LiBe⁶⁺ at a bond length of 1.5: finding a lower bound with a short, complete proof

An electron moves around two fixed nuclei on the z axis: A, of charge 4, at z = −0.75, and B, of charge 3, at z = 0.75. Its distances are a from A and b from B. E is the ground-state energy. In atomic units, without the constant Coulomb energy between A and B,
  H = −∇²/2 + V, with V = −4/a − 3/b.
A large variational calculation gives a computed E, which guides the searches but is not used in the proofs. The task is to prove a lower bound without a basis set, and to find an upper bound.

Use the prolate spheroidal coordinates λ = 2(a + b)/3 and μ = 2(a − b)/3, and let p = λ² − μ², so that λ ≥ 1, −1 ≤ μ ≤ 1 and V = 4μ/(3p) − 28λ/(3p). The lowest state is unique and has no nodes, so it is a function of λ and μ. With Δ = ∇²,
  |∇λ|² = 16(λ² − 1)/(9p), |∇μ|² = 16(1 − μ²)/(9p), ∇λ·∇μ = 0, Δλ = 32λ/(9p), Δμ = −32μ/(9p).

The local energy of φ = exp(−S) is
  W = Hφ/φ = V + ΔS/2 − |∇S|²/2.
For any state ψ of this form, integration by parts gives ⟨ψ|H − W|ψ⟩ = ∫|∇ψ − ψ∇φ/φ|²/2 ≥ 0, so E ≥ inf W (Barta's inequality). Here S must be finite inside the region. It may have cusps, but no kink across a surface, which would add a delta function to W. To be checked by hand, the proof must be short, so allow at most 20 terms in the numerator of W minus a constant, as one fraction in λ and μ. Limits are for ε → 0⁺. Proved bounds are rounded outwards, the window comes from the printed bounds, and its percentage is rounded up.

A beam search adds simple terms to S one at a time, within that limit, with constants sized from the variational calculation. At each step it keeps up to three forms of S, judged by their gap to the computed E and the length of the numerator, and in all it tries about 80. The steps below retrace the winning form, and show in hindsight that all but the last fall short of the final bound. Each new term is compared with others that are picked afterwards, from those that do clearly worse, or from the best few of those that are too long for the search.

Start with S = αλ + βμ, for which
  W = −8α²(λ² − 1)/(9p) − 8β²(1 − μ²)/(9p) + 4(4α − 21)λ/(9p) + 4(3 − 4β)μ/(9p).
A search over simple configurations finds a few that bound inf W from above.
  At λ = 1 + ε, μ = 1 (at B), εW tends to C₁ = 8α/9 − 8β/9 − 4, which must not be negative.
  At λ = 1.2, μ = −1 (on the axis, 0.15 from A), W is W₁ = −8α²/9 + 160α/33 + 400β/99 − 940/33.
So inf W ≤ W₁ + 50C₁/11 = −8α²/9 + 80α/9 − 140/3 = −220/9 − 8(α − 5)²/9. Whatever the coefficients, that is at most −24.

Some candidates for a term γf, with all the coefficients optimized (computed):
  f | terms in the numerator | best γ | inf W
  ln(2 − μ) | 11 | 7.3 | −10.3
  μ²/(1 + μ²) | 21 | −3.6 | −12.0
  μ²/(3 + λ) | 24 | −4.7 | −10.9
  λμ | 7 | no gain (meaning under about 1% of what is left to gain)
  μ⁴/λ² | 15 | −0.81 | −13.3
Another candidate within the limit, 1/(3 − μ), does better at this step. But the winning form has f = ln(2 − μ), for which Δf = (32μ/(2 − μ) − 16(1 − μ²)/(2 − μ)²)/(9p), so that S = αλ + βμ + γ ln(2 − μ) and
  W = −8α²(λ² − 1)/(9p) + 4(4α − 21)λ/(9p) + 4(3 − 4β)μ/(9p) + 16γμ/(9p(2 − μ)) − 8γ(1 − μ²)/(9p(2 − μ)²) − 8(1 − μ²)(β − γ/(2 − μ))²/(9p).

Some candidates for a term δf, with all the coefficients optimized (computed):
  f | terms in the numerator | best δ | inf W
  ln(1.5 + μ) | 17 | −0.22 | −10.20
  ln(λ) | 17 | −0.16 | −10.27
  μ⁶ | 21 | 0.025 | −10.22
  λ² | 17 | no gain
  μ³ | 15 | −0.12 | −10.16
  μ⁵ | 19 | −0.037 | −10.21
The winning form has f = μ³, for which Δf = 32(μ − 2μ³)/(3p), so that S = αλ + βμ + γ ln(2 − μ) + δμ³.
The optimum has α ≈ 3.10, β ≈ 6.13, γ ≈ 8.49 and δ ≈ −0.123. To leave room to round the coefficients, aim for E ≥ −10.17. No short proof of that is found, nor of E ≥ −10.2, so settle for E ≥ −10.24. The best bound proved along the way is E ≥ −10.17, with S = 31λ/10 + 123μ/20 + 341 ln(2 − μ)/40 − μ³/8, but its proof is not short enough to check by hand.

Round the coefficients to fractions one at a time, optimizing the rest again. Repeat with larger denominators, and keep the shortest proof found. With S = 31λ/10 + 89μ/15 + 81 ln(2 − μ)/10 − μ³/10,
  p(V + 10.24) = 256λ²/25 − 28λ/3 + 4μ/3 − 256μ²/25
  pΔS/2 = 248λ/45 − 1496μ/135 + 16μ³/15 + 72μ/(5(2 − μ)) − 36/(5(2 − μ)²) + 36μ²/(5(2 − μ)²)
  p|∇S|²/2 = 1922(λ² − 1)/225 + 8(1 − μ²)(89/15 − 3μ²/10 − 81/(10(2 − μ)))²/9
The variables separate, as p(W + 10.24) = F + G with
  F = 1922/225 − 172λ/45 + 382λ²/225
  G = −1316μ/135 − 256μ²/25 + 16μ³/15 + 72μ/(5(2 − μ)) − 36/(5(2 − μ)²) + 36μ²/(5(2 − μ)²) − 8(1 − μ²)(89/15 − 3μ²/10 − 81/(10(2 − μ)))²/9
Numerically, F is lowest near λ = 1.13, at 6.391, and G near μ = −1.00, at −6.359. As p > 0, it is enough to prove F ≥ 6.37 and G ≥ −6.37.
Clearing the denominators of F,
  N = 900(F − 6.37) = 1955 − 3440λ + 1528λ²
Put λ = 1 + w, with w ≥ 0. Then
  N = 43 − 384w + 1528w²
Rounding each coefficient down gives N ≥ Q, where
  Q = 43 − 390w + 1500w²
    Its terms come closest to cancelling near w = 0.17, so try simple squares, including some that are small there, and choose among them by linear programming:
    = 40(1 − 6w)² + 3 + 90w + 60w²
Clearing the denominators of G,
  M = 8100(2 − μ)²(6.37 + G) = 45916 + 32876μ − 141435μ² − 101984μ³ + 126464μ⁴ + 78768μ⁵ − 23688μ⁶ − 2592μ⁷ + 648μ⁸
Put μ = 1 − 2v, with 0 ≤ v ≤ 1. Then
  M = 14973 − 377324v + 2829876v² − 5306880v³ + 1913984v⁴ + 2608128v⁵ − 1516032v⁶ − 331776v⁷ + 165888v⁸
    = 50(1 − v)(2 − 25v + 23v²)²(30 + 5v + 2v⁴) + 61(1 − v²)(12 − 152v + 161v²)² + 750v⁵(5 − 6v²)² + 8v(1 − v²)(6 − 73v + 77v²)² + 2(1 − v)²(85 + 125v + 725v² + 2665v³ + 8919v⁴ + 10441v⁵ + 24844v⁶ + 12925v⁷) + 19 + 6v + 10v³ + v⁴ + v⁶ + 50v⁹
In the final forms, every term is a product of squares and of factors that are nonnegative in the allowed ranges, so W ≥ −10.24 everywhere, and E ≥ −10.24.

For an upper bound, try ψ = P exp(−S), with S = αλ and P a polynomial. With the parameters optimized (computed), a constant polynomial gives −7.442. Add up to three more terms, one at a time, for as long as each closes at least 5% of the gap to the computed E and leaves the working short.
For the first of them, 10 candidates are tried. The best, and a few of those that do clearly worse, would give:
  μ⁴: −8.569
  λ³: −7.443
  μ²: −8.633
  μ³: −8.340
Keep μ².
The other nine are tried for the next term, and are listed in the same way:
  μ⁴: −8.709
  λμ: −9.435
  λμ²: −8.633
  μ³: −9.716
  λ²: −8.633
Keep μ³.
The other eight are tried for the next term, and are listed in the same way:
  λ³: −9.716
  λμ: −9.891
  μ: −9.907
  λμ²: −9.716
  λ²: −9.716
Keep μ.

Take S = 3λ and P = 1 + 8μ² − 7μ³ − 3μ. By the variational principle E ≤ ⟨WP² + |∇P|²/2⟩/⟨P²⟩, where ⟨X⟩ is the mean of X with weight exp(−2S). Here
  W = V + ΔS/2 − |∇S|²/2 = 4(6 − 3λ + μ − 6λ²)/(3p)
  P² = 1 − 6μ + 25μ² − 62μ³ + 106μ⁴ − 112μ⁵ + 49μ⁶
  |∇P|²/2 = 8(9 − 96μ + 373μ² − 576μ³ + 59μ⁴ + 672μ⁵ − 441μ⁶)/(9p)
The volume element is proportional to λ² − μ², with μ from −1 to 1 and λ from 1 to ∞. Every integrand is then a polynomial times exp(−kλ), and the integrals Aₙ of λⁿ exp(−kλ) obey Aₙ = A₀ + nAₙ₋₁/k.
With the exact means, ⟨P²⟩ = 9907/399 and ⟨WP² + |∇P|²/2⟩ ≈ −245.80, which proves E ≤ −9.899.

Together, −10.24 ≤ E ≤ −9.899, a window of 0.341. The continuum starts at 0, so the state is bound, and the window is at most 3.5% of its binding energy.